The order of the low levels of LiHe₂H⁶⁺ (centred triangle, R = 1.25 bohr)

Two electrons move in the continuum around fixed nuclei: Li, He(1) and He(2) form an equilateral triangle, at a distance R from H at its centre, where R = 1.25. In atomic units Ĥ = h₁ + h₂ + 1/r₁₂, with h = −∇²/2 − 1/r_H − 3/r_Li − 2/r_He(1) − 2/r_He(2). Energies omit the nuclear repulsion, 2·2/1.25 + 3/1.25 + 4/2.165 + 2·6/2.165 ≈ 12.990. The point group is C2v, with H at (0, 0, −0.16), Li at (0, 0, 1.09), He(1) at (0, 1.08, −0.78) and He(2) at (0, −1.08, −0.78). Levels are numbered 1¹A₁, 2¹A₁, … in each sector. How much of their order can be proved?

Bounds are rounded outwards (lower ones down, upper ones up). Gaps come from the printed numbers.

The states of h below −1.88 are counted by the eigenvalues above 1 of its Birman–Schwinger kernel. Expanding that in 1540 Sturmians, with a bound on the rest, shows that eigenvalue number 21 is at most 0.983, so there are only 20: 9×a₁ + 5×b₂ + 4×b₁ + 2×a₂. Gaussian orbitals |i⟩ approximate those, and 3×a₁ + b₂ + 2×b₁ more allow for correlation. Bounds on their residuals prove h ≥ Σ eᵢ|i⟩⟨i| − 1.88(1 − P), where P projects on all 26. These are the main ones used below, with their radius about the centre of charge, their mean inverse distance from each kind of centre (which shows where they sit) and their e:

orbital | √⟨r²⟩ | ⟨1/r_H⟩ | ⟨1/r_Li⟩ | ⟨1/r_He(1)⟩ | e
1a₁ | 1.16 | 0.89 | 2.88 | 0.49 | −7.234
2a₁ | 1.18 | 1.27 | 0.76 | 1.06 | −5.635
1b₂ | 1.43 | 0.84 | 0.51 | 1.30 | −4.991
3a₁ | 1.39 | 1.23 | 0.84 | 0.95 | −3.986
1b₁ | 1.5 | 0.82 | 0.75 | 0.57 | −3.727
2b₂ | 1.6 | 0.70 | 0.87 | 0.61 | −3.438
4a₁ | 1.8 | 0.74 | 0.63 | 0.65 | −3.222

Without repulsion a configuration has its bare energy, the sum of its e. A state with an electron outside P is only known to lie above −7.234 − 1.88 = −9.114, a ceiling on every bound from these orbitals. Bazley's projection restores part of the repulsion: by Cauchy–Schwarz, 1/r₁₂ is at least the operator that is (Q r₁₂ Q)⁻¹ on a set Q of configurations and 0 elsewhere, so that replacement lowers every level. Here Q holds all 676 products, and the true Ĥ in the same space gives upper bounds (12 s). Each gap is relative to the level's distance below the one-electron ion at −7.223.

level | leading configuration (uncertified) | its bare energy | lower | upper | gap
1¹A₁ | (1a₁)² 85% | −7.234 − 7.234 = −14.468 | −13.037 | −12.889 | 2.6%
1³A₁ | 1a₁ 2a₁ 99% | −7.234 − 5.635 = −12.869 | −12.288 | −12.263 | 0.50%
2¹A₁ | 1a₁ 2a₁ 82% | −7.234 − 5.635 = −12.869 | −12.127 | −12.031 | 2.0%
1³B₂ | 1a₁ 1b₂ over 99% | −7.234 − 4.991 = −12.225 | −11.720 | −11.695 | 0.56%
1¹B₂ | 1a₁ 1b₂ 99% | −7.234 − 4.991 = −12.225 | −11.710 | −11.683 | 0.61%
2³A₁ | 1a₁ 3a₁ 97% | −7.234 − 3.986 = −11.220 | −10.580 | −10.534 | 1.4%
3¹A₁ | (2a₁)² 93% | −5.635 − 5.635 = −11.270 | −10.477 | −10.414 | 2.0%
4¹A₁ | 1a₁ 3a₁ 89% | −7.234 − 3.986 = −11.220 | −10.460 | −10.361 | 3.2%
1³B₁ | 1a₁ 1b₁ 96% | −7.234 − 3.727 = −10.961 | −10.321 | −10.295 | 0.85%
1¹B₁ | 1a₁ 1b₁ 92% | −7.234 − 3.727 = −10.961 | −10.278 | −10.241 | 1.2%
2³B₂ | 2a₁ 1b₂ 97% | −5.635 − 4.991 = −10.626 | −10.077 | −10.051 | 0.92%
3³B₂ | 1a₁ 2b₂ 96% | −7.234 − 3.438 = −10.672 | −9.976 | −9.923 | 2.0%
3³A₁ | 1a₁ 4a₁ 95% | −7.234 − 3.222 = −10.456 | −9.941 | −9.911 | 1.1%
5¹A₁ | 1a₁ 4a₁ 85% | −7.234 − 3.222 = −10.456 | −9.913 | −9.866 | 1.8%
2¹B₂ | 1a₁ 2b₂ 93% | −7.234 − 3.438 = −10.672 | −9.909 | −9.816 | 3.6%

The same calculation puts every other level at −9.683 or above, so exactly 8·1 + 7·3 = 29 states lie lower, counting each level's spin and spatial degeneracy. The proved order is 1¹A₁ < 1³A₁ < 2¹A₁ < {1³B₂, 1¹B₂} < 2³A₁ < {3¹A₁, 4¹A₁} < 1³B₁ < 1¹B₁ < 2³B₂ < {3³B₂, 3³A₁, 5¹A₁, 2¹B₂}, with chains of overlapping enclosures in braces. Within braces, 3³B₂ lies below 5¹A₁ and 2¹B₂; 3³A₁ lies below 2¹B₂. Repulsion puts 3³A₁ below 2¹B₂, although 1a₁ 4a₁ starts 0.216 above 1a₁ 2b₂.

Separate Temple–Lehmann bounds with correlated Gaussians narrow 1¹A₁ to [−12.900846, −12.900685], 1³A₁ to [−12.2649188, −12.2648326] and 1³B₂ to [−11.6967722, −11.6967005].

Where one configuration makes up at least half of both a triplet and a singlet of the same symmetry, the best of these enclosures test Hund's rule. The means are those of the pure configuration in each spin:

configuration | levels | ⟨r₁₂⟩ | ⟨1/r₁₂⟩ | singlet − triplet | lower level
1a₁ 2a₁ | 1³A₁, 2¹A₁ | 1.85, 1.71 | 0.607, 0.790 | [0.1378326, 0.2339188] | triplet
1a₁ 1b₂ | 1³B₂, 1¹B₂ | 2.08, 2.06 | 0.522, 0.544 | [−0.0132995, 0.0137722] | undecided
1a₁ 3a₁ | 2³A₁, 4¹A₁ | 1.82, 1.73 | 0.680, 0.866 | [0.074, 0.219] | triplet
1a₁ 1b₁ | 1³B₁, 1¹B₁ | 1.68, 1.59 | 0.698, 0.803 | [0.017, 0.080] | triplet
1a₁ 2b₂ | 3³B₂, 2¹B₂ | 1.58, 1.47 | 0.765, 0.917 | [0.014, 0.160] | triplet
1a₁ 4a₁ | 3³A₁, 5¹A₁ | 2.05, 2.04 | 0.557, 0.618 | [−0.002, 0.075] | undecided